The one-dimensional soft-Coulomb model of [H–Be–H]²⁺

Four electrons on a continuous line repel by w(r) = 1/√(r² + 2.25), in atomic units. Fixed nuclei of charges 1, 4 and 1 at x = −4, 0 and 4 attract each with v(x) = −1/√((x + 4)² + 2.25) − 4/√(x² + 2.25) − 1/√((x − 4)² + 2.25). E is the lowest singlet. Nuclear repulsion is not included.

Bounds, including those on v, orbital energies and Onsager's cost, are rounded outwards (lower ones down, upper ones up). Gaps and the percentage recovered come from the printed numbers.

Cutting the line at ±12 with Neumann conditions can only lower E, and v ≥ −0.516 outside. With one, two, three or four electrons out there, their repulsion dropped and the rest bounded as below, the energy is at least −6.105 − 0.516 = −6.621, −4.859 − 2 × 0.516 = −5.891, −2.704 − 3 × 0.516 = −4.252 or −4 × 0.516 = −2.064. So a lower bound for |x| < 12 holds on the whole line, up to −6.621.

At the nuclei, v(0) = −1/√18.25 − 8/3 − 1/√18.25 = −3.135 and v(4) = −1/√66.25 − 4/√18.25 − 2/3 = −1.726. Inside the cuts, orbitals 1 to 6 have energies of at least −2.704, −2.044, −1.696, −1.456, −1.205, −0.973. Dropping w gives E ≥ −2 × 2.704 − 2 × 2.044 = −9.496.

Onsager: w is positive definite, so the four electrons with countercharges 0.7, 2.3 and 0.7 at −4, 0 and 4 have energy ≥ 0, self-terms included. In place of their repulsion, v becomes −0.3/√((x + 4)² + 2.25) − 1.7/√(x² + 2.25) − 0.3/√((x − 4)² + 2.25), at a cost of ½(4 + 0.7² + 2.3² + 0.7²)w(0) + 3.22w(4) + 0.49w(8) ≤ 4.238. The new levels inside the cuts give E ≥ −2 × 1.016 − 2 × 0.664 − 4.238 = −7.598, recovering 77% of w's effect (about 2.48).

A preliminary trial state gives E ≤ −7.01. Bazley's inequality w ≥ P[P(w + c)⁻¹P]⁻¹P − c holds for any projection P and shift c > 0. If P keeps the orbital products with energy under the cutoff −7.01 + 6c, all others stay at or above −7.01, and a finite matrix gives the bound. Projected singly, the pairs in the orbitals (1,1,2,2), even or odd under exchange, would trade means for harmonic means:
pair | number | ⟨w⟩ | 1/⟨1/(w + 0.02)⟩ − 0.02
(1,1) even | 1 | 0.558 | 0.534
(1,2) odd | 3 | 0.457 − 0.055 ≈ 0.402 | 0.373
(1,2) even | 1 | 0.457 + 0.055 ≈ 0.512 | 0.474
(2,2) even | 1 | 0.429 | 0.365
First order is about −9.496 + 0.558 + 3 × 0.402 + 0.512 + 0.429 ≈ −6.791. The cutoff −6.89 keeps 94 singlets and gives −7.021. The best trial state's main configurations in the first eight orbitals have these uncertified weights.
orbitals | energy | in that matrix's lowest state | in the best trial state
(1,1,2,2) | −2 × 2.704 − 2 × 2.044 = −9.496 | 0.5441 | 0.5430
(1,1,2,4) | −2 × 2.704 − 2.044 − 1.456 = −8.908 | 0.3130 | 0.3132
(1,1,3,3) | −2 × 2.704 − 2 × 1.696 = −8.800 | 0.0789 | 0.0781
(1,1,4,4) | −2 × 2.704 − 2 × 1.456 = −8.320 | 0.0237 | 0.0240
(1,2,2,3) | −2.704 − 2 × 2.044 − 1.696 = −8.488 | 0.0185 | 0.0195
(1,1,3,5) | −2 × 2.704 − 1.696 − 1.205 = −8.309 | 0.0119 | 0.0118
(1,1,2,6) | −2 × 2.704 − 2.044 − 0.973 = −8.425 | 0.0051 | 0.0048
all others | – | 0.0048 | 0.0056

Rayleigh–Ritz with walls at ±12 gives upper bounds, and gaps are relative to w's effect, 2.48.
c | cutoff | Neumann states | lower | upper | gap | time
0.02 | −6.89 | 94 | −7.0203 | −7.0145 | 0.23% | 0.22 s
0.15 | −6.11 | 245 | −7.0168 | −7.0148 | 0.081% | 0.37 s
0.3 | −5.21 | 626 | −7.01563 | −7.01502 | 0.025% | 0.91 s
At the fixed cutoff −6.11, c = 0.0075 gives −7.0176, c = 0.075 gives −7.0171, c = 0.15 gives −7.0168 and c = 0.165 gives only the omitted states' −6.11 − 6 × 0.165 = −7.1. Altogether −7.01563 ≤ E ≤ −7.01502.

Moving the three nuclei gives:
spacings | nuclear repulsion | that plus E
3, 3 | 8w(3) + w(6) = 2.5468 | [−4.97724, −4.97656]
3.5, 3.5 | 8w(3.5) + w(7) = 2.2406 | [−5.01180, −5.01120]
4, 4 | 8w(4) + w(8) = 1.995517 | [−5.02012, −5.01950]
4.5, 4.5 | 8w(4.5) + w(9) = 1.7961 | [−5.0159, −5.0146]
5.5, 5.5 | 8w(5.5) + w(11) = 1.4934 | [−4.9901, −4.9886]
So along this path the total has a local minimum between (3.5, 3.5) and (4.5, 4.5).